Can H₁₃¹²⁺ as a centred cuboctahedron hold together at any size?

Nucleus 1 (charge 1) is at the origin; nuclei 2–13 (charge 1) are a from the origin along the permutations of (±1,±1,0). They are held fixed. An electron in ℝ³, at distances r₁, …, r₁₃ from them, has H = −½Δ − 1/r₁ − … − 1/r₁₃ in atomic units. Does its ground energy E(a), plus the nuclear repulsion, ever fall below hydrogen's −0.5? If the charges are multiplied by t, below which t* does some size fall under the scaled atom's −0.5t²?

Bounds are rounded outwards (lower ones down, upper ones up), with coefficients of −1/a² rounded up and sizes after "up to" rounded down. The gap comes from the printed bounds.

The point group Oh makes the sites within {2–13} equivalent. The repulsion is u/a with u = 36/1 + 12/1.41 + 24/1.73 + 6/2, which with exact distances is between 61.3 and 61.4. So H₁₃¹²⁺ can be bound only where B = a(−0.5 − E) exceeds u.

Large a. For any vector field F, ‖∇ψ + Fψ‖² ≥ 0 shows that E is above the least value of W = potential + ½div F − ½F². Take F radial, of size Z(1 − r²/(0.5a)²), within 0.5a of each nucleus Z, and zero elsewhere. There the other charges Z′, at distances xa, attract by at most Φ/a + Gr/a², with Φ = Σ Z′/x and G = Σ Z′/(x(x − 0.5)). So W ≥ −Z²/2 − Φ/a − Gr/a² + (Z²r²/2 − 2Zr)/(0.5a)². Minimizing over r leaves −Z²/2 − Φ/a − (2 + 0.25G/Z)²/(0.5a²). Outside, W is harmonic, and it jumps up on leaving a sphere, so it is no lower. With exact distances and Φ and G rounded up, E is above the least of these:
site 1: Φ = 12/1 ≈ 12 and G = 12/(1×0.5) ≈ 24, giving −0.5 − 12/a − 128/a²;
site 2: Φ = 5/1 + 2/1.41 + 4/1.73 + 1/2 ≈ 9.23 and G = 5/(1×0.5) + 2/(1.41×0.914) + 4/(1.73×1.23) + 1/(2×1.5) ≈ 13.76, giving −0.5 − 9.23/a − 59.2/a².

Small a. E rises with a (Lieb–Simon) from the united atom's −84.5, so B ≤ u up to a = 61.3/84 ≥ 0.72. Birman–Schwinger floors carry that on. They keep 2 shells of Sturmians a site, and overstate the attraction by giving all later shells the next one's strength, 1/3:
E(0.72) ≥ −16.6 covers a ≤ 61.3/16.1, so up to 3.8.
From 3.8 on, the large-a formula gives B ≤ 45.7 ≤ 61.3. So no size of this H₁₃¹²⁺ is bound. With 1 shell the steps only get to 2.5. It takes one step with 2 shells (10 ms) and one step with 3 shells (10 ms).

Charges times t, at size a/t, have t² times the energy and t³ times the repulsion, so t* = sup B/u. (Below it the cluster beats one atom and bare nuclei, though it may still break up in other ways.) The floors below use 20 shells, or where starred Neumann bracketing with a sphere around each nucleus. Between rows E rises, and a²E lies above its chord, being a minimum of functions linear in a. That gives a ceiling on B throughout the stretch from the row before. The last column, from Gaussians, is uncertified.
a | E ≥ | B ≤ | B ≤, throughout | B ≈
0.5 | −20.36 | 10.0 | 10.2 | 9.9
1 | −11.67 | 11.2 | 11.2 | 11.2
1.5 | −8.246 | 11.7 | 11.7 | 11.6
2 | −6.414 | 11.9 | 11.9 | 11.8
2.5 | −5.272 | 12.0 | 12.0 | 11.9
3 | −4.493 | 12.0 | 12.0 | 12.0
4 | −3.503 | 12.1 | 12.1 | 12.0
5 | −2.904 | 12.1 | 12.1 | 12.0
6 | −2.506 | 12.1 | 12.1 | 12.0
8 | −2.013 | 12.2 | 12.2 | 12.0
10 | −1.724 | 12.3 | 12.3 | 12.0
12 | −1.541 | 12.5 | 12.5 | 12.0
15 | −1.377 | 13.2 | 13.2 | 12.0
20 | −1.262 | 15.3 | 15.3 | 12.0
25 | −1.102* | 15.1 | 15.3 | 12.0
30 | −0.9871* | 14.7 | 15.1 | 12.0
40 | −0.8499* | 14.0 | 14.8 | 12.0
Beyond 40, the large-a formula gives B ≤ 15.2. As a → ∞, hydrogen's 1s orbital takes B to its Φ, at least 11.9. The ceiling 15.3 comes from 20 ≤ a ≤ 25. So 11.9/61.4 ≤ t* ≤ 15.3/61.3, or t* is in [0.193, 0.250], a gap of 30% of the lower end.